Two-electron density-matrix bounds for HBeCH₂, (7e, 9o)

The model geometry is planar C2v, with these bond lengths in Å: Be–C 1.66; Be–H1 1.34; C–H2, C–H3 1.09. Angles: C–Be–H1 180°, H2–C–Be 125°. H is the Coulomb Hamiltonian of 7 electrons in the 9 natural orbitals of a ²B₁ CASSCF/cc-pVDZ solution, with 3 inner orbitals (3 a₁) kept full. This finite model is defined by its integrals in double precision, and its lower bounds say nothing about the continuum.

Orbitals (C2v labels; main atomic weights; outer means beyond the valence shells):
1 (a₁): σ(Be–C, C–H); C 2s 63%, H2/H3 1s 28%
2 (a₁): σ(Be–C, C–H); C 2p 70%, H2/H3 1s 17%
3 (b₂): σ(C–H); C 2p 56%, H2/H3 1s 44%
4 (b₁): C 2pπ
5 (b₂): σ*(C–H); H2/H3 1s 56%, C 2p 42%
6 (a₁): σ*(C–H); H2/H3 1s 54%, C 2s 26%
7 (a₁): σ*(Be–C); Be 2s 36%, Be 2p 29%, non-valence 11%
8 (b₁): partly outer C p
9 (b₂): outer

The determinant Φ with occupations |222100000⟩ and unpaired spins up lies at −54.1969 hartree. E is H's lowest doublet eigenvalue, in millihartree (mEh) from there, and −E will be called the correlation energy. How closely does each positivity condition bound E, and what does it forbid?

Energy bounds are rounded outwards (lower ones down, upper ones up). The gaps and percentages that follow come from the printed numbers, and are rounded down where marked ≥.

⟨H⟩ is linear in the one- and two-electron density matrices (the moments), so its minimum under conditions that every state obeys is a lower bound, here certified in interval arithmetic. The minimizing moments are called the optimum. With annihilators a, occupations n = a†a and their total N, ⟨B†B⟩ ≥ 0 for any linear combination B of monomials aa (D), a†a† (Q) or a†a (G). For aaa (T1) or a†aa (T2), the three-electron terms cancel in ⟨B†B + BB†⟩ ≥ 0. With S_z = S = 1/2, the sum rules are ⟨X(N↑ − 4)⟩ = ⟨X(N↓ − 3)⟩ = ⟨XS₊⟩ = 0 for X = 1 or a†a. They fix 6 ↑↑, 12 ↑↓ and 3 ↓↓ electron pairs, and 10, 30 and 15 hole pairs. The 1,367 distinct moments fill blocks of these sizes.
operators | A₁ | A₂ | B₁ | B₂
D, Q, ΔS_z = 0 | 29 | 12 | 16 | 24
D, Q, ΔS_z = ±1 | 10 | 6 | 8 | 12
G, ΔS_z = 0 | 58 | 24 | 32 | 48
G, ΔS_z = ±1 | 29 | 12 | 16 | 24
T1, ΔS_z = ±1/2 | 92 | 72 | 70 | 90
T1, ΔS_z = ±3/2 | 20 | 24 | 18 | 22
T2, ΔS_z = ±1/2 | 312 | 216 | 228 | 297
T2, ΔS_z = ±3/2 | 92 | 72 | 70 | 90

H couples Φ by V = 115 mEh to a function with occupations |220120000⟩ that lies Δ = 1641 above it, so those two alone reach about Δ/2 − √(V² + Δ²/4) = −8.0. Full CI (1,496 ²B₁ functions) gives a state Ψ with the leading weights |222100000⟩ 0.957, |220120000⟩ 0.0042, |211111000⟩ 0.0038, |212000110⟩ 0.0029, |121111000⟩ 0.0025, |202100200⟩ 0.0021 and occupations 1.980, 1.973, 1.972, 0.991, 0.023, 0.023, 0.019, 0.010, 0.008. Ψ proves E ≤ −80.775 and is numerically exact, so a lower bound's gap to that is its own slack. Among cheaper upper bounds, CISD (118 functions) gives −77.8, CISDT (458 functions) gives −78.3 and CISDTQ (995 functions) gives −80.731, with excitations counted by orbital occupations.

In the ladder, Pauli caps each spin orbital at one electron. An eigenvalue is the least value of a condition's mean square over B with coefficients of norm 1, and the last column has those below −10⁻⁵ of the next two conditions, at each optimum.
conditions | E ≥ | gap | gap over −E | seconds | eigenvalues
D | −2721 | 2640.225 | 3269% | 0.7 | Q −2.2, G −7.8
D+Pauli | −1765 | 1684.225 | 2085% | 0.8 | Q −1.0, G −3.6
DQ | −454 | 373.225 | 462% | 0.9 | G −1.0, T1 −0.20
DG | −99.98 | 19.205 | 24% | 1.1 | Q −0.015, T1 −0.017
DQG | −97.48 | 16.705 | 21% | 1.2 | T1 −0.0079, T2 −0.013
DQG+T1 | −87.19 | 6.415 | 7.9% | 2.5 | T2 −0.0034
DQG+T2 | −81.088 | 0.313 | 0.39% | 19 | T1 −0.00002
DQG+T1+T2 | −81.088 | 0.313 | 0.39% | 21 | –

D alone lets orbital 1 [σ(Be–C, C–H)] hold 3.28 electrons, and Pauli closes 36% of the D gap.

The D+Pauli optimum violates Q, for example on orbitals 1 [σ(Be–C, C–H)] and 3 [σ(C–H)]. Take B₁ = a†₁↑a†₁↓ and B₂ = a†₃↑a†₃↓.
rounded mean of | Ψ | D+Pauli
B₁†B₁ = (1−n₁↑)(1−n₁↓) = 1 − n₁↑ − n₁↓ + n₁↑n₁↓ | 0.003 | 0.778
B₂†B₂ = (1−n₃↑)(1−n₃↓) = 1 − n₃↑ − n₃↓ + n₃↑n₃↓ | 0.007 | 0.363
B₁†B₂ = a₁↓a₁↑a†₃↑a†₃↓ = a†₃↑a†₃↓a₁↓a₁↑ | 0.003 | −1.540
In the last column the cross term's size exceeds the Cauchy–Schwarz limit √(0.778×0.363) = 0.531. For B = B₁ + B₂, ⟨B†B⟩ = 0.778 + 0.363 − 2×1.540 = −1.939, against 0.016 in Ψ. In all, Q closes 78% of the D+Pauli gap. Imposing this 2×2 block alone gives E ≥ −1664, or 7.7% of the gain from Q. All of Q on these 2 orbitals gives E ≥ −1554, or 16% of that gain.

The DQ optimum violates G, for example on orbitals 1 [σ(Be–C, C–H)] and 3 [σ(C–H)]. For B = a†₁↓a₃↓, B†B = (1−n₁↓)n₃↓ = n₃↓ − n₁↓n₃↓ has the mean 0.011 in Ψ, but −0.070 in that optimum. In all, G closes 96% of the DQ gap. Imposing this inequality alone gains next to nothing. All of G on these 2 orbitals gives E ≥ −447, or 2.0% of the gain from G.

The DG optimum violates Q, for example on orbitals 2 [σ(Be–C, C–H)], 3 [σ(C–H)] and 5, 6 [σ*(C–H)]. Take B₁ = a†₆↑a†₆↓, B₂ = a†₅↑a†₅↓, B₃ = a†₃↑a†₃↓ and B₄ = a†₂↑a†₂↓.
rounded mean of | Ψ | DG
B₁†B₁ = (1−n₆↑)(1−n₆↓) = 1 − n₆↑ − n₆↓ + n₆↑n₆↓ | 0.9821 | 0.9821
B₂†B₂ = (1−n₅↑)(1−n₅↓) = 1 − n₅↑ − n₅↓ + n₅↑n₅↓ | 0.9824 | 0.9819
B₃†B₃ = (1−n₃↑)(1−n₃↓) = 1 − n₃↑ − n₃↓ + n₃↑n₃↓ | 0.0070 | 0.0080
B₄†B₄ = (1−n₂↑)(1−n₂↓) = 1 − n₂↑ − n₂↓ + n₂↑n₂↓ | 0.0061 | 0.0074
B₁†B₂ = a₆↓a₆↑a†₅↑a†₅↓ = a†₅↑a†₅↓a₆↓a₆↑ | 0.0039 | 0.0053
B₁†B₃ = a₆↓a₆↑a†₃↑a†₃↓ = a†₃↑a†₃↓a₆↓a₆↑ | −0.0377 | −0.0537
B₁†B₄ = a₆↓a₆↑a†₂↑a†₂↓ = a†₂↑a†₂↓a₆↓a₆↑ | −0.0344 | −0.0390
B₂†B₃ = a₅↓a₅↑a†₃↑a†₃↓ = a†₃↑a†₃↓a₅↓a₅↑ | −0.0656 | −0.0731
B₂†B₄ = a₅↓a₅↑a†₂↑a†₂↓ = a†₂↑a†₂↓a₅↓a₅↑ | −0.0256 | −0.0342
B₃†B₄ = a₃↓a₃↑a†₂↑a†₂↓ = a†₂↑a†₂↓a₃↓a₃↑ | 0.0040 | −0.0009
For B = B₁ + B₂ + 9B₃ + 6B₄, the last column gives ⟨B†B⟩ = 0.9821 + 0.9819 + 81×0.0080 + 36×0.0074 + 2×0.0053 − 18×0.0537 − 12×0.0390 − 18×0.0731 − 12×0.0342 − 108×0.0009 = −0.3690, against 0.6115 in Ψ. In all, Q closes 13% of the DG gap. Imposing this 4×4 block alone gives E ≥ −99.91, or 2.8% of the gain from Q. All of Q on these 4 orbitals gives E ≥ −99.91, or 2.8% of that gain.

The DQG optimum violates T1, for example on orbitals 2 [σ(Be–C, C–H)], 3 [σ(C–H)], 5 [σ*(C–H)] and 9 [outer]. Take B₁ = a₉↓a₃↓a₂↓ and B₂ = a₅↓a₃↓a₂↓ (braces are anticommutators).
rounded mean of | Ψ | DQG
{B₁†, B₁} = n₂↓n₃↓n₉↓ + (1−n₂↓)(1−n₃↓)(1−n₉↓) = 1 − n₂↓ − n₃↓ − n₉↓ + n₂↓n₃↓ + n₂↓n₉↓ + n₃↓n₉↓ | 0.0005 | −0.0002
{B₂†, B₂} = n₂↓n₃↓n₅↓ + (1−n₂↓)(1−n₃↓)(1−n₅↓) | 0.0016 | −0.0003
{B₁†, B₂} = [n₂↓n₃↓ − (1−n₂↓)(1−n₃↓)]a†₉↓a₅↓ = −(1 − n₂↓ − n₃↓)a†₉↓a₅↓ | −0.0003 | 0.0028
The last column's −0.0003 for B₂ is already impossible, and the cross term makes it worse. For B = B₁ − B₂, ⟨B†B + BB†⟩ = −0.0002 − 0.0003 − 2×0.0028 = −0.0061, against 0.0027 in Ψ. In all, T1 closes 62% of the DQG gap. Imposing this 2×2 block alone gives E ≥ −97.40, or 0.8% of the gain from T1. All of T1 on these 4 orbitals gives E ≥ −97.33, or 1.5% of that gain.

The DQG optimum violates T2, for example on orbitals 1 [σ(Be–C, C–H)], 4 [C 2pπ], 6 [σ*(C–H)] and 8 [partly outer C p]. Take B₁ = a†₁↓a₈↑a₆↑ and B₂ = a†₄↓a₈↑a₄↑.
rounded mean of | Ψ | DQG
{B₁†, B₁} = (1−n₁↓)n₆↑n₈↑ + n₁↓(1−n₆↑)(1−n₈↑) = n₁↓ − n₁↓n₆↑ − n₁↓n₈↑ + n₆↑n₈↑ | 0.9741 | 0.9809
{B₂†, B₂} = n₄↑(1−n₄↓)n₈↑ + (1−n₄↑)n₄↓(1−n₈↑) | 0.0025 | 0.0003
{B₁†, B₂} = −[n₈↑ + (1−n₈↑)]a†₄↓a†₆↑a₄↑a₁↓ = −a†₄↓a†₆↑a₄↑a₁↓ | −0.0329 | −0.0495
In the last column the cross term's size exceeds the Cauchy–Schwarz limit √(0.9809×0.0003) = 0.0172. For B = B₁ + 13B₂, ⟨B†B + BB†⟩ = 0.9809 + 169×0.0003 − 26×0.0495 = −0.2554, against 0.5412 in Ψ. In all, T2 closes 98% of the DQG gap. Imposing this 2×2 block alone gives E ≥ −97.40, or 0.5% of the gain from T2. All of T2 on these 4 orbitals gives E ≥ −96.92, or 3.4% of that gain.

The DQG+T1 optimum violates T2, for example on orbitals 1 [σ(Be–C, C–H)], 3 [σ(C–H)], 4 [C 2pπ], 5, 6 [σ*(C–H)] and 8 [partly outer C p]. Take B₁ = a†₁↓a₈↑a₆↑, B₂ = a†₃↓a₈↑a₅↑ and B₃ = a†₄↓a₈↑a₄↑.
rounded mean of | Ψ | DQG+T1
{B₁†, B₁} = (1−n₁↓)n₆↑n₈↑ + n₁↓(1−n₆↑)(1−n₈↑) = n₁↓ − n₁↓n₆↑ − n₁↓n₈↑ + n₆↑n₈↑ | 0.9741 | 0.9742
{B₂†, B₂} = (1−n₃↓)n₅↑n₈↑ + n₃↓(1−n₅↑)(1−n₈↑) | 0.9736 | 0.9718
{B₃†, B₃} = n₄↑(1−n₄↓)n₈↑ + (1−n₄↑)n₄↓(1−n₈↑) | 0.0025 | 0.0015
{B₁†, B₂} = −[n₈↑ + (1−n₈↑)]a†₃↓a†₆↑a₅↑a₁↓ = −a†₃↓a†₆↑a₅↑a₁↓ | 0.0038 | 0.0033
{B₁†, B₃} = −[n₈↑ + (1−n₈↑)]a†₄↓a†₆↑a₄↑a₁↓ = −a†₄↓a†₆↑a₄↑a₁↓ | −0.0329 | −0.0378
{B₂†, B₃} = −[n₈↑ + (1−n₈↑)]a†₄↓a†₅↑a₄↑a₃↓ = −a†₄↓a†₅↑a₄↑a₃↓ | −0.0221 | −0.0215
For B = B₁ + B₂ + 29B₃, the last column gives ⟨B†B + BB†⟩ = 0.9742 + 0.9718 + 841×0.0015 + 2×0.0033 − 58×0.0378 − 58×0.0215 = −0.2253, against 0.8678 in Ψ. In all, T2 closes 95% of the DQG+T1 gap. Imposing this 3×3 block alone gains next to nothing. All of T2 on these 6 orbitals gives E ≥ −87.15, or 0.7% of the gain from T2.

The optima's moments, here and above, are uncertified. In this selection, n with no arrow counts both spins, and S is an orbital's spin.
rounded mean of | Ψ | DQG+T1+T2 | DQG+T1 | DQG | DQ
n₁ | 1.980 | 1.980 | 1.978 | 1.972 | 1.819
n₂ | 1.973 | 1.972 | 1.966 | 1.961 | 1.658
n₃ | 1.972 | 1.972 | 1.968 | 1.966 | 1.786
n₄ | 0.991 | 0.991 | 0.995 | 0.994 | 1.065
n₅ | 0.023 | 0.023 | 0.025 | 0.028 | 0.135
n₆ | 0.023 | 0.023 | 0.026 | 0.028 | 0.164
n₇ | 0.019 | 0.019 | 0.021 | 0.023 | 0.156
n₈ | 0.010 | 0.010 | 0.012 | 0.013 | 0.146
n₉ | 0.008 | 0.008 | 0.010 | 0.013 | 0.072
a†₅↑a†₅↓a₃↓a₃↑ | −0.066 | −0.066 | −0.070 | −0.070 | −0.227
a†₇↑a†₇↓a₂↓a₂↑ | −0.047 | −0.047 | −0.051 | −0.055 | −0.101
a†₆↑a†₆↓a₃↓a₃↑ | −0.038 | −0.038 | −0.039 | −0.047 | 0.002
S₅·S₆ | −0.005 | −0.005 | −0.005 | −0.005 | −0.001

So −81.088 ≤ E ≤ −80.775. CISD provably holds at least 77.8/97.48 ≥ 79.8% of the correlation energy by DQG, and 77.8/81.088 ≥ 95.9% by DQG+T1+T2.